How strongly can electrons and light ions of charge 2 bind?

Electrons of charge −1 and mass 1 neutralize ions of charge 2 and mass 4, in three dimensions, with Coulomb forces, in Hartree units. Both are fermions, whose numbers of flavours (spins and valleys, electrons first) are (2, 1), (4, 2), (8, 1), (12, 1) or (12, 4). We bound e, the least energy per ion over all numbers of particles.

The ratios of lower to upper bounds come from the printed numbers, and are rounded up.

Freeze one species, and let the other, with ν flavours and density ρ, move among them. By the Lieb–Thirring inequality its kinetic energy is at least K∫ρ^(5/3), with K = 0.3(6π²/(1.456ν))^(2/3)/m, where the geometric mean mass m is 1 for electrons and 4 for ions. Each step is rounded to the safe side.

Baxter's inequality bounds the whole Coulomb energy by −pΣ1/Dᵢ, Dᵢ being a moving particle's distance to the nearest frozen one, and p = 5 for electrons or 8 for ions. Add and subtract μ for each moving particle. Minimizing over ρ, the well (p/r − μ)₊ around each frozen particle costs at most w/√μ, with w = (π²/2)(0.6/K)^(3/2)p³. So e ≥ −2μ − w/√μ for electrons, and −μ − 2w/√μ for ions.

Flavours | (2, 1) | (4, 2) | (8, 1) | (12, 1) | (12, 4)
electrons move: K | 2.235 | 1.408 | 0.8869 | 0.6769 | 0.6769
w | 85.81 | 171.6 | 343.3 | 514.8 | 514.8
best μ | 7.72 | 12.3 | 19.5 | 25.5 | 25.5
e ≥ | −46.4 | −73.6 | −117 | −153 | −153
ions move: K | 0.8869 | 0.5587 | 0.8869 | 0.8869 | 0.3520
w | 1406 | 2812 | 1406 | 1406 | 5623
best μ | 126 | 199 | 126 | 126 | 316
e ≥ | −377 | −598 | −377 | −377 | −949

Thomas–Fermi theory keeps the screening. By Teller's theorem its molecules lie above their separate atoms. For an atom of charge z, any screened potential zχ(br)/r with χ(0) = 1 gives E ≥ −1.6π(0.6/K)^(3/2)z^(5/2)I/√b − z²bJ/2, with I = ∫χ^(5/2)dy/√y and J = ∫χ′²dy. The best b turns that into −cz^(7/3)/K.

χ(y) | I, a Beta function | J | c ≤
(1 − y), cut at 1 | B(1/2, 7/2) = 0.9817 | 1 | 2.609
(1 − y)³, cut at 1 | B(1/2, 17/2) = 0.6169 | 9/5 | 2.329
(1 + y)^(−3/2) | B(1/2, 13/4) = 1.022 | 9/16 | 2.212
(1 + y)^(−5) | B(1/2, 12) = 0.5170 | 25/11 | 2.237

By the Lieb–Oxford inequality, exchange and correlation gain at most 1.64∫ρ^(4/3). A share x of the kinetic energy caps that at 1.64²/(4xK) for each moving particle (all for unit charge; moving ions have z = 1/2, and 16 times the energy). So e ≥ −a/(1 − x) − s/x, which at best is −(√a + √s)², with the atoms' a = 11.15/K and s = 1.3448/K for electrons, and 14.05/K and 10.7584/K for ions. Finally, split H = (T₁ + θV) + (T₂ + (1 − θ)V) to use both kinetic energies. Bounds −A and −B go with the coupling's square, so e ≥ −θ²A − (1 − θ)²B, or −AB/(A + B) at best.

Flavours | (2, 1) | (4, 2) | (8, 1) | (12, 1) | (12, 4)
electrons move: a | 4.989 | 7.920 | 12.58 | 16.48 | 16.48
s | 0.6018 | 0.9552 | 1.517 | 1.987 | 1.987
e ≥ | −9.06 | −14.4 | −22.9 | −30.0 | −30.0
ions move: a | 15.85 | 25.15 | 15.85 | 15.85 | 39.92
s | 12.14 | 19.26 | 12.14 | 12.14 | 30.57
e ≥ | −55.8 | −88.5 | −55.8 | −55.8 | −141
electrons' θ, by Teller | 0.86 | 0.86 | 0.71 | 0.65 | 0.82
e ≥, both, by Baxter | −41.4 | −65.6 | −89.3 | −109 | −132
e ≥, both, by Teller | −7.80 | −12.4 | −16.3 | −19.6 | −24.8

From above, distant atoms with two electrons in one spherical 1s orbital and the direction-averaged reduced mass 0.8 give e ≤ −2.278. Fermi seas at ion density n give tn^(2/3) − un^(1/3), or −u²/(4t) at best.

Flavours | (2, 1) | (4, 2) | (8, 1) | (12, 1) | (12, 4)
t, kinetic | 10.26 | 6.461 | 4.757 | 3.901 | 3.213
u, exchange | 5.583 | 4.431 | 4.894 | 4.746 | 3.368
e ≤, seas | −0.759 | −0.759 | −1.25 | −1.44 | −0.882
best lower/best upper | 3.43 | 5.45 | 7.16 | 8.61 | 10.9

So the matter is stable, and its binding is known to within a factor that runs from 3.43 to 10.9.